Temple's bound by hand for the lowest Pᵉ level of charges −1, −1, +3 with masses 8, 1, ∞

Particles 1, 2 and 3 have charges −1, −1, +3 and masses 8, 1, ∞, and move in continuous space. With ħ = 1,
H = p₁²/16 + p₂²/2 − 3/r₁ − 3/r₂ + 1/r₁₂,
where r₁ and r₂ are measured from particle 3.
The Pᵉ sector has L = 1 and even parity. It has no s orbitals, so its continuum starts at E∞ = −9, the 2p energy of the pair (1, 3). Enclose its lowest level E₁ with a single exponential, relative to the binding energy B = E∞ − E₁.

Bounds are rounded outwards (lower ones down, upper ones up). Gaps and the final percentages come from the printed numbers.

The next level. Removing the positive term 1/r₁₂ lowers the first levels to −10.125 (2p2p), −9.5 (2p3p), −9.28125 (2p4p) and −9.18 (2p5p). On 2p2p, 2p3p and 2p4p, r₁₂ has the matrix D ≈ [1.682, −0.5861, −0.2447; −0.5861, 4.174, −1.252; −0.2447, −1.252, 7.671], and by Cauchy–Schwarz 1/r₁₂ is at least the operator that is D⁻¹ on them and 0 elsewhere (Bazley's projection). Adding D⁻¹ to their energies gives [−9.49027, 0.10010, 0.03659; 0.10010, −9.23230, 0.04688; 0.03659, 0.04688, −9.14207], with eigenvalues −9.5256, −9.2325 and −9.1066. 2p5p and the higher states stay put, so, rounding down, E₂ ≥ −9.233. With no level in between, (H − E₁)(H + 9.233) ≥ 0, which is Temple's E₁ ≥ ⟨H⟩ − σ²/(−9.233 − ⟨H⟩) for a state with ⟨H⟩ < −9.233 and variance σ².

An uncorrelated function. Take φ = A exp(−12r₁ − r₂), with wⱼ = xⱼ + iyⱼ, A = w₁z₂ − z₁w₂ and θᵢ the angle at particle i:
Hφ/φ = −9.5 − 1/r₂ + 1/r₁₂.
Here ⟨1/r₂⟩ = 0.5 and ⟨1/r₁₂⟩ ≈ 0.496637, so ⟨H⟩ ≈ −9.500000 − 0.500000 + 0.496637 = −9.503363, which rounds up to −9.50336. Also ⟨1/r₁₂²⟩ ≈ 0.326971, ⟨1/r₂²⟩ = 1/3 and ⟨1/(r₂r₁₂)⟩ = 9363/28561. The covariances of 1/r₂ and 1/r₁₂ are
[0.083333, 0.079506; 0.079506, 0.080323].
Weighted by the coefficients in Hφ/φ, the diagonal gives 0.083333 + 0.080323 and the cross terms −0.159012, so σ² ≈ 0.004644. Subtracting 0.004644/0.27036 gives −9.52054 ≤ E₁ ≤ −9.50336.

A correlated function. Take φ = A exp(−12r₁ − 1.1r₂ + 0.05r₁₂):
Hφ/φ = −9.60640625 − 0.8/r₂ + 0.8875/r₁₂ + 0.075 cos θ₁ + 0.055 cos θ₂.
Here ⟨1/r₂⟩ ≈ 0.5251849, ⟨1/r₁₂⟩ ≈ 0.5209323, ⟨cos θ₁⟩ ≈ 0.09098872 and ⟨cos θ₂⟩ ≈ 0.9926042, so ⟨H⟩ ≈ −9.60640625 − 0.42014792 + 0.46232742 + 0.00682415 + 0.05459323 = −9.50280937, which rounds up to −9.502809. The covariances of 1/r₂, 1/r₁₂, cos θ₁ and cos θ₂ are
[0.092052, 0.087287, 0.014548, −0.0033599; 0.087287, 0.088082, −2.9684e-4, −0.0032382; 0.014548, −2.9684e-4, 0.19870, −5.3971e-4; −0.0033599, −0.0032382, −5.3971e-4, 3.2932e-4].
Weighted by the coefficients in Hφ/φ, the diagonal gives 0.0589133 + 0.0693783 + 0.0011177 + 0.0000010 and the cross terms −0.1257577, so σ² ≈ 0.003653. Subtracting 0.003653/0.269809 gives −9.51635 ≤ E₁ ≤ −9.502809.

For scale, a separate calculation with 111 Hylleraas terms gives −9.50377105 ≤ E₁ ≤ −9.50377045, whose upper end gives B ≈ 0.504. These are several choices of exp(−αr₁ − βr₂ + γr₁₂), some tuned on a coarse grid:
choice | α, β, γ | E₁ ≤ | σ² | E₁ ≥ | gap/B
hydrogenic | 12, 1.5, 0 | −9.38598 | 0.174 | −10.53 | 2.3
tuned for ⟨H⟩ at γ = 0 | 12, 1, 0 | −9.50336 | 0.004644 | −9.52054 | 0.034
tuned for Temple at γ = 0 | 12, 1, 0 | −9.50336 | 0.004644 | −9.52054 | 0.034
tuned for ⟨H⟩ | 12, 1, 0 | −9.50336 | 0.004644 | −9.52054 | 0.034
tuned for Temple | 12, 1.1, 0.05 | −9.502809 | 0.003653 | −9.51635 | 0.027
exact cusps | 12, 1.5, 4/9 | −9.49173 | 0.0872 | −9.829 | 0.67

One more term, ψ = (1 + t f) A exp(−12r₁ − 1.1r₂ + 0.05r₁₂), with t chosen for the lower bound:
f | t | E₁ ≤ | σ² | E₁ ≥ | gap/B
r₁₂ | 0.018 | −9.50331 | 0.003274 | −9.51543 | 0.024
r₁r₂ cos θ₃ | 0.0072 | −9.502823 | 0.00348 | −9.51573 | 0.026
r₂ | 0.042 | −9.50357 | 0.003082 | −9.51497 | 0.023
r₂² | 0.027 | −9.500538 | 0.003485 | −9.51357 | 0.026
The table leaves out f = r₁₂², (r₁ − r₂)², r₁r₂, r₁ and (r₁₂ − r₂), each of which removes under 3% of the lower bound's error. For f = r₂², in Lehmann's form, E₁ ≥ −9.233 + ‖(H + 9.233)ψ‖²/⟨ψ|H + 9.233|ψ⟩ ≈ −9.233 − (0.076450 + 1.0289t + 4.2810t²)/(0.26981 + 3.8641t + 11.633t²), which at t = 0.027 is at least −9.51357.

Measured from −9.50377045, that function's upper bound is 0.64% of B higher and its lower bound 1.9% lower, against 120% without repulsion. Bazley's small matrix itself gives E₁ ≥ −9.526, which is 4.4% lower.